A moment hierarchy for spins 5/2 on a polyhedron of 30 triangles and 3 quadrilaterals

All 20 sites have spin s = 5/2. H = Σ J Sᵢ·Sⱼ over 51 bonds:
J = 1 on the path 1–2–…–20, 1–3, 1–4, 1–6, 1–7, 2–7, 2–8, 2–14, 3–14, 3–20, 4–19, 4–20, 5–10, 5–18, 5–19, 6–9, 6–10, 7–9, 8–12, 8–13, 9–11, 9–12, 10–18, 11–16, 11–18, 12–16, 13–15, 13–16, 14–20, 15–17, 15–20, 17–19, 17–20
It has 3.7×10¹⁵ states and 12 site symmetries. Enclose its ground-state energy E₀.

Bounds are rounded outwards (lower ones down, upper ones up). Gaps and percentages come from the printed bounds.

Luttinger–Tisza. As a matrix, J + diag(μ) ⪰ 0 for μ = 2.99 on {1,2,5,13,16,18}, 2 on {3,7,10,12,15,19}, 2.01 on {4,6,8,11,14,17} and 3.01 on {9,20}. Then H + ½Σ μSᵢ² is a sum of squares, and E₀ ≥ −½Σ μ s(s+1) = −½(6×2.99×8.75 + 6×2×8.75 + 6×2.01×8.75 + 2×3.01×8.75) ≥ −210.09. With s² instead, unentangled states have ⟨H⟩ ≥ −150.07.

Or split H into solvable pieces and their symmetry images, and add up the minima. S(A) sums the spins on the sites A:
  0.5 S(1,5)·S(4,6) ≥ −0.5×5×(5 + 1) = −15; likewise S(2,13)·S(8,14) and S(11,17)·S(16,18)
  0.25 S(1,2,3)² ≥ 0.25×(1/2)×(3/2) = 0.1875; likewise S(1,2,7)², S(5,10,18)², S(5,18,19)², S(12,13,16)² and S(13,15,16)²
  0.25 S(1,3,4)² ≥ 0.25×(1/2)×(3/2) = 0.1875 [12 images]
  0.25 S(3,4,20)² ≥ 0.25×(1/2)×(3/2) = 0.1875 [12 images]
Pairs in several pieces get their full J: 2×0.5 = 1 on 1–2, 1–3, 1–4, 3–4, 3–20, 4–20 (and pairs equivalent by symmetry). Subtract the squares' s(s+1) terms, 22.5×8.75 = 196.875. So E₀ ≥ −3×15 + 6×0.1875 + 12×0.1875 + 12×0.1875 − 196.875 = −236.25.

From above, couple spins of sizes a and b to c (a ⊗ b → c), step by step. In a coupled state Sᵢ acts as gᵢS(A) (projection theorem), with g = 1 at first. Joining A to B adds the energy K times the product S(A)·S(B), where K = Σ J gᵢgⱼ over the bonds between them:
  Align S(1,2,5,9,13,16,18,20) to 20: g = 1/8, inner bonds 3×1×6.25 = 18.75.
  Align S(3,7,10,12,15,19) to 15: g = 1/6.
  Align S(4,6,8,11,14,17) to 15: g = 1/6.
  S(3,7,10,12,15,19) with S(4,6,8,11,14,17), 15 ⊗ 15 → 22: product (506 − 240 − 240)/2 = 13, K = 12×1×(1/6)×(1/6) = 1/3, energy 13/3; g scales by 1/2 and 1/2.
  S(1,2,5,9,13,16,18,20) with S(3,4,6,7,8,10,11,12,14,15,17,19), 20 ⊗ 22 → 2: product (6 − 420 − 506)/2 = −460, K = 36×1×(1/12)×(1/8) = 0.375, energy −172.5.
So E₀ ≤ 18.75 + 13/3 − 172.5 = −1793/12, with S = 2.

Matrix-product states of spin 1 keeping 10, 30, 100 and 300 multiplets (140 s) certify E₀ ≤ −151.57, −159.61, −165.64 and −168.02. From below, minimize ⟨H⟩ over moments that obey ⟨O†O⟩ ≥ 0 for O in a growing span of operators, and two commutator conditions that any ground state meets. Quadratics are Sᵢ·Sⱼ, Sᵢ×Sⱼ and the symmetric traceless tensors SᵢᵃSⱼᵇ (also with i = j). Gaps are relative to the best trial energy, −168.02:
  the identity and the 20 spins, which is Luttinger–Tisza with the best μ (26 moments, <0.1 s): E₀ ≥ −210.00, gap 25%
  + quadratics on the 51 bonds (440 moments, 0.4 s): E₀ ≥ −177.39, gap 5.6%
  + quadratics on 126 pairs within distance 2 (1478 moments, 4 s): E₀ ≥ −175.67, gap 4.6%
  + quadratics on all 190 pairs (1687 moments, 11 s): E₀ ≥ −175.04, gap 4.2%
  + ⟨[H, Sᵢ·Sⱼ×Sₖ]⟩ = 0 (1687 moments, 9 s): E₀ ≥ −174.81, gap 4.0%
  + ⟨[O†, [H, O]]⟩ ≥ 0 (1687 moments, 29 s): E₀ ≥ −174.13, gap 3.6%
So −8.707 ≤ E₀/20 ≤ −8.401. Entanglement gains at least −150.07 + 168.02 = 17.95, and the enclosure's width, 6.11, is 34% of that.

The quadratics gain 34.96 in reaching −175.04. That bound falls to −180.05 (14% of the gain lost) without Sᵢ·Sⱼ, falls to −204.49 (84% of the gain lost) without Sᵢ×Sⱼ and falls to −175.16 (under 1% of the gain lost) without the tensors.

Uncertified mean ⟨Sᵢ·Sⱼ⟩ in the last relaxation (trial state in brackets), for 69 of the 190 pairs:
  distance 1: −2.90 (−3.63) on 3 pairs like 1–2, −2.97 (−2.81) on 12 pairs like 1–3, −5.39 (−5.27) on 12 pairs like 1–4, −2.01 (−1.91) on 12 pairs like 3–4, −5.37 (−5.98) on 6 pairs like 3–20, −1.48 (−0.22) on 6 pairs like 4–20
  distance 2: 4.06 (3.88) on 3 pairs like 1–5
  distance 3: −0.54 (0.08) on 12 pairs like 1–11
  distance 4: 3.42 (3.24) on 3 pairs like 1–16
The pieces' gap of 41% arises as the trial state's unrounded correlations give 0.5 S(1,5)·S(4,6) ≈ −10.5 against −15, 0.25 S(1,2,3)² ≈ 1.9 against 0.1875, 0.25 S(1,3,4)² ≈ 1.6 against 0.1875 and 0.25 S(3,4,20)² ≈ 2.5 against 0.1875.

With ⟨H⟩ at most the trial energy, quadratics and commutators certify that in any ground state ⟨Sᵢ·Sⱼ⟩, averaged over the 6 pairs like 4–20, is in [−4.98, 2.33], which leaves its sign open. Likewise S(S+1) ≤ 62.5, so the total spin is at most 7.